One qubit and two modes with transverse and quadrature coupling

With Pauli matrices X, Y, Z and untruncated oscillators a and b, in units of a's quantum,
H = 1.5Z + a†a + 1.5b†b + X(a + a†) + [0.8iYb† + h.c.].
Bound the ground energy E from below, by sums of squares and by constraints on the ground state's moments.

Bounds are rounded outwards (lower ones down, upper ones up). Gaps and percentages come from the printed numbers, unless stated otherwise.

H is real and commutes with Z(−1)^(a†a + b†b). A Ritz state with up to 10 quanta gives E ≤ −1.9431223, which is S ≈ 0.443 below the uncoupled level at −1.500. Dropping the squares A†A with A = X + a and 1.5A†A with A = (8/15)iY + b leaves −107/75 + 1.5Z, so E ≥ −2.9267, a gap of 2.2 S.

Any other squares A†A may be dropped too, if what remains acts on the qubit alone. Letting A combine a, a†, b, b† and qubit operators of the same symmetry gives −2.0570, closing 88% of that gap. Further terms in A, the best pair first:
Za and Za†: −1.9634, 98% closed (in their place, the pair with Zb would reach about −1.9933).
Zb and Zb†: −1.9533, 99% closed.

Pruned and rounded, such a certificate is H = R + Σ Qᵢⱼvᵢ†vⱼ, with Q positive semidefinite and given by its lower triangle:
v = (X, iY, b, b†, Za, Za†),
Q = [0.55; −0.75, 1.19; −0.2, 0.51, 1.41; 0.2, −0.29, 0, 0.09; −0.28, 0.66, 0.09, −0.16, 0.81; −0.28, 0.34, 0.16, −0.09, 0, 0.19].
Expanding reproduces H's terms with oscillators, here up to adjoints:
Xa: 0.66 + 0.34 = 1
iYb: −0.51 − 0.29 = −0.8
a†a: 0.81 + 0.19 = 1
b†b: 1.41 + 0.09 = 1.5
iYa: 0.28 − 0.28 = 0
Xb: −0.2 + 0.2 = 0
Zab: 0.16 − 0.16 = 0
Zb†a: 0.09 − 0.09 = 0
What remains is R = −2.02, so E ≥ −2.02. This short version closes 92% of the first gap.

Allowing every A that is linear in the oscillators is the same as minimizing ⟨H⟩ over moments of degree 2 with all ⟨A†A⟩ ≥ 0, and gives −1.9533. An eigenstate also has ⟨[H, O]⟩ = 0, which that optimum violates. Of the most violated cases, these four gain most, with shares from unrounded bounds:
[H, Xa] = −1 − Xa + 3iYa − 1.6(Zab − Zb†a) has the mean 0.051. Imposed alone, it closes 9.6% of what is left.
[H, iYa] = −Z + 3Xa − iYa − 2(Za² + Za†a) has the mean 0.054. Imposed alone, it closes 2.2% of what is left.
[H, iYb] = 0.8 + 3Xb − 1.5iYb − 2(Zab + Za†b) has the mean −0.0099. Imposed alone, it closes under 1% of what is left.
[H, Xb] = 0.8Z − 1.5Xb + 3iYb − 1.6(Zb² − Zb†b) has the mean 0.0026. Imposed alone, it closes under 1% of what is left.
A ground state has ⟨O†[H, O]⟩ ≥ 0 as well, since O cannot lower its energy. The cases that limit the fourth moments are
O = a²: ⟨2Xa†²a + 2a†²a²⟩ ≤ 0.
O = ab: ⟨0.8iYa†b†a + Xa†b†b + 2.5a†b†ab⟩ ≤ 0.
O = b²: ⟨1.6iYb†²b + 3b†²b²⟩ ≤ 0.

In the table O runs over the products whose commutator fits the degree, and ⟨Oᵢ†[H, Oⱼ]⟩ is a positive matrix.
constraints | moments | lower bound | gap/S | time
degree 2: squares | 17 | −1.9533 | 0.023 | 10 ms
and [H, O] | 17 | −1.9466 | 0.0079 | 10 ms
and O†[H, O] | 17 | −1.9466 | 0.0079 | 20 ms
degree 4: squares alone | 75 | −1.9533 | 0.023 | 40 ms
and O†[H, O] for O = a², ab, b² | 75 | −1.94340 | 6.3e-4 | 30 ms
and [H, O] | 75 | −1.94324 | 2.7e-4 | 40 ms
and O†[H, O] | 75 | −1.9431242 | 4.3e-6 | 80 ms
Squares of degree 4 alone gain nothing, as their quartic terms cannot cancel. The solver's residuals are bounded with the ground state's ‖aᵏψ‖ ≤ 1 and ‖bᵏψ‖ ≤ (8/15)ᵏ, which follow from taking those powers for O. Maximizing ⟨H⟩ under the last row's constraints gives E ≤ −1.94281 with no trial state.

With ⟨H⟩ held below the Ritz bound, the sixth row encloses these moments of the equal mixture of ground states:
moment | first row's optimum (uncertified) | proved
⟨Z⟩ | −0.767 | [−0.7828, −0.7823]
⟨Xa⟩ | −0.410 | [−0.3730, −0.3722]
⟨iYb⟩ | 0.171 | [0.1702, 0.1704]
⟨a²⟩ | 0.410 | [0.3722, 0.3730]
⟨a†a⟩ | 0.238 | [0.1968, 0.1976]
⟨b†b⟩ | 0.035 | [0.0340, 0.0343]